Three-index conditions on a few orbitals: ClOO⁺ with O1–O2 at 2 Å, (6e, 6o)

The model geometry is Cs, with these bond lengths in Å: O1–O2 1.15; Cl–O2 1.78. Angle: Cl–O2–O1 120°. From there O1–O2 is set to 2 Å, the pieces moving rigidly. H is the Coulomb Hamiltonian of 6 electrons in the 6 natural orbitals of a ¹A′ CASSCF/cc-pVDZ solution, with 13 inner orbitals (11 a′, 2 a″) kept full. This finite model is defined by its integrals in double precision, and its lower bounds say nothing about the continuum.

Orbitals (Cs labels; main atomic weights):
1 (a′): σ(Cl–O2); O2 2p 64%, Cl 3p 31%
2 (a′): σ(O1–O2); O2 2p 55%, O1 2p 41%
3 (a″): π(O1–O2); O2 2p 49%, O1 2p 48%
4 (a″): π*(O1–O2); O1 2p 52%, O2 2p 44%
5 (a′): σ*(O1–O2); O1 2p 58%, O2 2p 38%
6 (a′): σ*(Cl–O2); Cl 3p 62%, O2 2p 25%

The determinant Φ with occupations |222000⟩ lies at −608.2185 hartree. E is H's lowest singlet eigenvalue, in millihartree (mEh) from there, and −E will be called the correlation energy. On which orbitals must T1 and T2′ be imposed to mend the DQG lower bound?

Energy bounds are rounded outwards (lower ones down, upper ones up). The gaps and percentages that follow come from the printed numbers.

⟨H⟩ is linear in the one- and two-electron density matrices (the moments), so its minimum under conditions that every state obeys is a lower bound, here certified in interval arithmetic. The minimizing moments are called the optimum. With annihilators a, occupations n = a†a and their total N, ⟨B†B⟩ ≥ 0 for any linear combination B of monomials aa (D), a†a† (Q) or a†a (G). For aaa (T1) or a†aa (T2), the three-electron terms cancel in ⟨B†B + BB†⟩ ≥ 0. T2′ is ⟨B†B + CC†⟩ ≥ 0, where C is of type a†aa and B adds single annihilators to it. The moments are spin-invariant, and obey the sum rules ⟨X(N − 6)⟩ = ⟨XS_z⟩ = 0 for X = 1 or a†a.

Full CI (95 ¹A′ functions) gives a state Ψ with the leading weights |222000⟩ 0.424, |220200⟩ 0.245, |211110⟩ 0.124, |202020⟩ 0.089, |200220⟩ 0.070, |022002⟩ 0.012 and occupations 1.923, 1.528, 1.204, 0.796, 0.472, 0.077. With such a weight, Φ may lie well above the Hartree–Fock determinant, which would make relative gaps look smaller. Ψ proves E ≤ −447.95 and is numerically exact, so a lower bound's gap to that is its own slack. DQG gives E ≥ −468.6 in 0.05 s, a gap of 20.65 mEh, or 4.6% of the correlation energy.

Restricted to k orbitals, T1 and T2′ are matrices with one row for each operator, or k(2k² − k + 1) spin-adapted rows. The DQG optimum, with (uncertified) occupations 1.910, 1.553, 1.250, 0.751, 0.448, 0.089, violates them by over 10⁻⁵ on 9 of the 15 pairs, 20 of the 20 triples and 15 of the 15 quadruples of orbitals. An eigenvalue is the least value of a condition's mean square over B with coefficients of norm 1. Each line below adds the conditions on one of the most violated sets to DQG, or on all sets of a size at once, as separate matrices.
orbitals | rows | lowest eigenvalue | E ≥ | DQG gap closed
{2,6} | 14 | −0.012 | −468.6 | 0%
{1,5} | 14 | −0.0066 | −468.6 | 0%
{2,3,4} | 48 | −0.037 | −467.30 | 6.3%
{3,4,5} | 48 | −0.037 | −467.24 | 6.6%
{2,3,5} | 48 | −0.025 | −468.1 | 2.4%
{2,3,4,5} | 116 | −0.070 | −462.90 | 28%
{1,2,3,4} | 116 | −0.040 | −466.82 | 8.6%
{2,3,4,6} | 116 | −0.038 | −467.09 | 7.3%
{1,3,4,5} | 116 | −0.038 | −466.85 | 8.5%
all pairs | 210 | – | −468.4 | 1.0%
all triples | 960 | – | −466.08 | 12%
all quadruples | 1740 | – | −456.46 | 59%

Now grow the best of those quadruples, 2 [σ(O1–O2)], 3 [π(O1–O2)], 4 [π*(O1–O2)] and 5 [σ*(O1–O2)], by adding each time the orbital that exposes the lowest eigenvalue. The DQG optimum violates T1 on the set. Take B₁ = a₄↑a₂↓a₂↑ and B₂ = a₅↑a₃↓a₂↑ (braces are anticommutators).
rounded mean of | Ψ | DQG
{B₁†, B₁} = n₂↑n₂↓n₄↑ + (1−n₂↑)(1−n₂↓)(1−n₄↑) = 1 − n₂↑ − n₂↓ − n₄↑ + n₂↑n₂↓ + n₂↑n₄↑ + n₂↓n₄↑ | 0.349 | 0.386
{B₂†, B₂} = n₂↑n₃↓n₅↑ + (1−n₂↑)(1−n₃↓)(1−n₅↑) | 0.086 | 0.027
{B₁†, B₂} = [n₂↑ + (1−n₂↑)]a†₂↓a†₄↑a₅↑a₃↓ = a†₂↓a†₄↑a₅↑a₃↓ | −0.167 | −0.135
In the last column the cross term's size exceeds the Cauchy–Schwarz limit √(0.386×0.027) = 0.102. For B = B₁ + 3B₂, ⟨B†B + BB†⟩ = 0.386 + 9×0.027 − 6×0.135 = −0.181, against 0.121 in Ψ.
The DQG optimum violates T2′ on the set. Take B₁ = a†₄↓a₅↑a₃↑ and B₂ = a†₅↓a₅↑a₂↑.
rounded mean of | Ψ | DQG
{B₁†, B₁} = n₃↑(1−n₄↓)n₅↑ + (1−n₃↑)n₄↓(1−n₅↑) = n₄↓ − n₃↑n₄↓ + n₃↑n₅↑ − n₄↓n₅↑ | 0.352 | 0.376
{B₂†, B₂} = n₂↑n₅↑(1−n₅↓) + (1−n₂↑)(1−n₅↑)n₅↓ | 0.088 | 0.029
{B₁†, B₂} = −[n₅↑ + (1−n₅↑)]a†₃↑a†₅↓a₄↓a₂↑ = −a†₃↑a†₅↓a₄↓a₂↑ | 0.167 | 0.135
In the last column the cross term's size exceeds the Cauchy–Schwarz limit √(0.376×0.029) = 0.104. For B = B₁ − 3B₂, ⟨B†B + BB†⟩ = 0.376 + 9×0.029 − 6×0.135 = −0.173, against 0.142 in Ψ. With 116 rows on {2,3,4,5} (0.09 s), E ≥ −462.90: 28% of the DQG gap is closed.

Adding orbital 1 or 6 would expose an eigenvalue of −0.025 or −0.017, so 1 [σ(Cl–O2)] is next. The previous optimum violates T1 on the enlarged set. Take B₁ = a₄↑a₃↑a₁↑ and B₂ = a₄↑a₃↑a₂↑.
rounded mean of | Ψ | optimum
{B₁†, B₁} = n₁↑n₃↑n₄↑ + (1−n₁↑)(1−n₃↑)(1−n₄↑) = 1 − n₁↑ − n₃↑ − n₄↑ + n₁↑n₃↑ + n₁↑n₄↑ + n₃↑n₄↑ | 0.0420 | 0.0389
{B₂†, B₂} = n₂↑n₃↑n₄↑ + (1−n₂↑)(1−n₃↑)(1−n₄↑) | 0.0026 | 0.0009
{B₁†, B₂} = [n₃↑n₄↑ − (1−n₃↑)(1−n₄↑)]a†₁↑a₂↑ = −(1 − n₃↑ − n₄↑)a†₁↑a₂↑ | −0.0007 | −0.0127
In the last column the cross term's size exceeds the Cauchy–Schwarz limit √(0.0389×0.0009) = 0.0059. For B = B₁ + 3B₂, ⟨B†B + BB†⟩ = 0.0389 + 9×0.0009 − 6×0.0127 = −0.0292, against 0.0612 in Ψ.
The previous optimum violates T2′ on the enlarged set. Take B₁ = a†₄↓a₄↑a₁↑ and B₂ = a†₁↓a₂↑a₁↑.
rounded mean of | Ψ | optimum
{B₁†, B₁} = n₁↑n₄↑(1−n₄↓) + (1−n₁↑)(1−n₄↑)n₄↓ = n₄↓ + n₁↑n₄↑ − n₁↑n₄↓ − n₄↑n₄↓ | 0.066 | 0.066
{B₂†, B₂} = n₁↑(1−n₁↓)n₂↑ + (1−n₁↑)n₁↓(1−n₂↑) | 0.004 | −0.002
{B₁†, B₂} = [n₁↑ + (1−n₁↑)]a†₁↓a†₄↑a₄↓a₂↑ = a†₁↓a†₄↑a₄↓a₂↑ | −0.001 | −0.020
The last column's −0.002 for B₂ is already impossible, and the cross term makes it worse. For B = B₁ + 3B₂, ⟨B†B + BB†⟩ = 0.066 − 9×0.002 − 6×0.020 = −0.072, against 0.096 in Ψ. With 230 rows on {1,2,3,4,5} (0.2 s), E ≥ −461.28: 35% of the DQG gap is closed.

Orbital 6 [σ*(Cl–O2)] comes last. The previous optimum violates T1 on the enlarged set. Take B₁ = a₄↑a₁↓a₁↑ and B₂ = a₆↑a₃↓a₁↑.
rounded mean of | Ψ | optimum
{B₁†, B₁} = n₁↑n₁↓n₄↑ + (1−n₁↑)(1−n₁↓)(1−n₄↑) = 1 − n₁↑ − n₁↓ − n₄↑ + n₁↑n₁↓ + n₁↑n₄↑ + n₁↓n₄↑ | 0.396 | 0.370
{B₂†, B₂} = n₁↑n₃↓n₆↑ + (1−n₁↑)(1−n₃↓)(1−n₆↑) | 0.008 | 0.001
{B₁†, B₂} = [n₁↑ + (1−n₁↑)]a†₁↓a†₄↑a₆↑a₃↓ = a†₁↓a†₄↑a₆↑a₃↓ | 0.043 | 0.054
In the last column the cross term's size exceeds the Cauchy–Schwarz limit √(0.370×0.001) = 0.019. For B = B₁ − 5B₂, ⟨B†B + BB†⟩ = 0.370 + 25×0.001 − 10×0.054 = −0.145, against 0.166 in Ψ.
The previous optimum violates T2′ on the enlarged set. Take B₁ = a†₄↓a₆↑a₃↑ and B₂ = a†₆↓a₆↑a₁↑.
rounded mean of | Ψ | optimum
{B₁†, B₁} = n₃↑(1−n₄↓)n₆↑ + (1−n₃↑)n₄↓(1−n₆↑) = n₄↓ − n₃↑n₄↓ + n₃↑n₆↑ − n₄↓n₆↑ | 0.378 | 0.342
{B₂†, B₂} = n₁↑n₆↑(1−n₆↓) + (1−n₁↑)(1−n₆↑)n₆↓ | 0.010 | 0.001
{B₁†, B₂} = −[n₆↑ + (1−n₆↑)]a†₃↑a†₆↓a₄↓a₁↑ = −a†₃↑a†₆↓a₄↓a₁↑ | −0.043 | −0.054
In the last column the cross term's size exceeds the Cauchy–Schwarz limit √(0.342×0.001) = 0.018. For B = B₁ + 4B₂, ⟨B†B + BB†⟩ = 0.342 + 16×0.001 − 8×0.054 = −0.074, against 0.194 in Ψ. With 402 rows on {1,2,3,4,5,6} (0.4 s), E ≥ −453.80: 72% of the DQG gap is closed, and 5.85 mEh (1.3% of the correlation energy) is left.

Leaving one orbital out loses part of the full gain, from DQG to T1 and T2′ on all orbitals:
orbital | occupation in Ψ | E ≥ | share of the full gain lost
1 [σ(Cl–O2)] | 1.923 | −461.70 | 53%
2 [σ(O1–O2)] | 1.528 | −463.29 | 64%
3 [π(O1–O2)] | 1.204 | −463.37 | 65%
4 [π*(O1–O2)] | 0.796 | −463.37 | 65%
5 [σ*(O1–O2)] | 0.472 | −463.32 | 64%
6 [σ*(Cl–O2)] | 0.077 | −461.28 | 51%